Is there a gap in a qutrit chain with the moves 020 ↔ 101 and 021 ↔ 111?

Each site of an infinite chain has the states |0⟩, |1⟩, |2⟩, and H = Σhᵢ, where hᵢ acts on 3 consecutive sites as P₁ + P₂ + P₃, with orthogonal projectors on
P₁: 3|020⟩ − |101⟩
P₂: 2|021⟩ − 3|111⟩
P₃: the span of |002⟩, |110⟩, |121⟩
Bound Δ, the infimum of the positive spectrum over all finite defects and domain walls between zero-energy states.

All bounds are rounded outwards (lower ones down, upper ones up). The percentage width comes from the printed bounds.

The moves conserve the count N(1) + 2N(2). Up to period 3, the repeating patterns on which no term acts are 0, 2, 001, 012, 022 and 122.

Upper bounds. H maps a finite defect in such patterns only to other shapes and positions of it, and any positive level among these is at least Δ. A search of thousands of defects for low levels gave these examples:
- …000 2 000… and …000 101 000… form a closed class, which stays in place. On it 10H = [[19,−3], [−3,1]]. Here the lowest level is (10 − 3√10)/10 ≤ 0.05132.
- …222 1002 000…, …222 10101 000… and …222 02001 000… form a closed class, which stays in place. On it 10H = [[19,−3,0], [−3,2,−3], [0,−3,9]]. Here the lowest level is (10 − √91)/10 ≤ 0.04607.
- …222 0202 000…, …222 1012 000…, …222 02101 000…, …222 11101 000… and …222 1102 000… form a closed class, which stays in place. On it 130H = [[234,−39,−39,0,0], [−39,13,0,0,0], [−39,0,53,−60,0], [0,0,−60,233,−39], [0,0,0,−39,247]]. Here the lowest level is at most 0.03573.

On 4 sites, h₁+h₂ splits the strings on which it acts into connected classes:
0002 (and 13 more with this spectrum): 1
0020 0101: [[19,−3], [−3,1]]/10, characteristic polynomial 10x² − 20x + 1, eigenvalues (10 − 3√10)/10, (10 + 3√10)/10
0021 0111: [[17,−6], [−6,9]]/13, characteristic polynomial 13x² − 26x + 9, eigenvalues (13 − 2√13)/13, (13 + 2√13)/13
0200 1010 (and 5 more with this spectrum): [[9,−3], [−3,1]]/10, eigenvalues 0, 1
0210 1110: [[4,−6], [−6,22]]/13, characteristic polynomial 13x² − 26x + 4, eigenvalues (13 − 3√13)/13, (13 + 3√13)/13
0211 1021 1111: [[4,0,−6], [0,4,−6], [−6,−6,18]]/13, eigenvalues 0, 4/13, 22/13
1020 1101: [[9,−3], [−3,11]]/10, characteristic polynomial 10x² − 20x + 9, eigenvalues (10 − √10)/10, (10 + √10)/10

On 5 sites, h₁+h₂+h₃ has these lowest classes:
00020 00101 (and 5 more with this spectrum): [[19,−3], [−3,1]]/10, characteristic polynomial 10x² − 20x + 1, eigenvalues (10 − 3√10)/10, (10 + 3√10)/10
00211 01021 01111: [[17,0,−6], [0,4,−6], [−6,−6,18]]/13, characteristic polynomial (x − 1)(169x² − 338x + 36), eigenvalues (13 − √133)/13, 1, (13 + √133)/13
02001 10020 10101: [[9,0,−3], [0,19,−3], [−3,−3,2]]/10, characteristic polynomial (x − 1)(100x² − 200x + 9), eigenvalues (10 − √91)/10, 1, (10 + √91)/10
02020 02101 10120 11020 11101: [[234,−39,−39,0,0], [−39,53,0,0,−60], [−39,0,13,0,0], [0,0,0,247,−39], [0,−60,0,−39,233]]/130, eigenvalues 0.0357, 0.227, 1.61, 1.91, …
02021 02111 10121 10211 11021 11111: [[157,−60,−39,0,0,0], [−60,130,0,0,0,−60], [−39,0,143,0,0,0], [0,0,0,40,0,−60], [0,0,0,0,170,−60], [0,−60,0,−60,−60,270]]/130, eigenvalues 0.155, 0.514, 1, 1.18, …
02100 11100 (and 3 more with this spectrum): [[4,−6], [−6,22]]/13, characteristic polynomial 13x² − 26x + 4, eigenvalues (13 − 3√13)/13, (13 + 3√13)/13

Lower bounds. Let εₘ be the least nonzero level of m consecutive terms with open ends. Terms more than 2 apart commute, so their products are ≥ 0, and ‖h‖ ≤ 1. Squaring the block and adding its translates, as Knabe did, then gives Δ ≥ (mεₘ − 2²)/(m − 2), which no length below makes positive. More flexibly, a semidefinite program makes Σᵢⱼhᵢhⱼ/(m − |i − j|) − γΣhᵢ/m + Y⊗1 − 1⊗Y ≥ 0 on the block, where Y acts on the excited states of m − 1 terms, within each class of strings that they connect. Over all translates Y cancels and only distant products are missing, so H² ≥ γH and Δ ≥ γ.
m | largest matrix | εₘ ≥ | in the class of | unknowns in Y | γ | seconds
3 | 6 | 0.0357 | 02020 | 35 | fails (≈ −0.90) | 0.07
4 | 10 | 0.0357 | 020200 | 188 | fails (≈ −0.82) | 0.2
5 | 18 | 0.0357 | 0202000 | 787 | 0.03510 | 4

What mattered at m = 5. Each version of that inequality is limited by a worst block state (uncertified), whose products at distance 0, 1, … add up to about the best γ, in units of its energy. With Y = 0 it has 30, 10, 40, 10, 10% of its energy on successive terms (averaged over degenerate states), whereas Y forces equal shares.
version | % of its energy in the leading parts of h | products by distance | γ
Y = 0 | P₁: 50, P₃: 50 | 1.000, ≈0, −1.581, ≈0, ≈0 | none
no products beyond distance 2 | P₁: 50, P₃: 50 | 1.000, −0.669, −0.676 | none
full | P₁: 79, P₂: 12, P₃: 9 | 1.0000, −0.1929, −0.8063, 0.0250, 0.0093 | 0.03510

So 0.03510 ≤ Δ ≤ 0.03573, a width of 1.8% of the upper bound.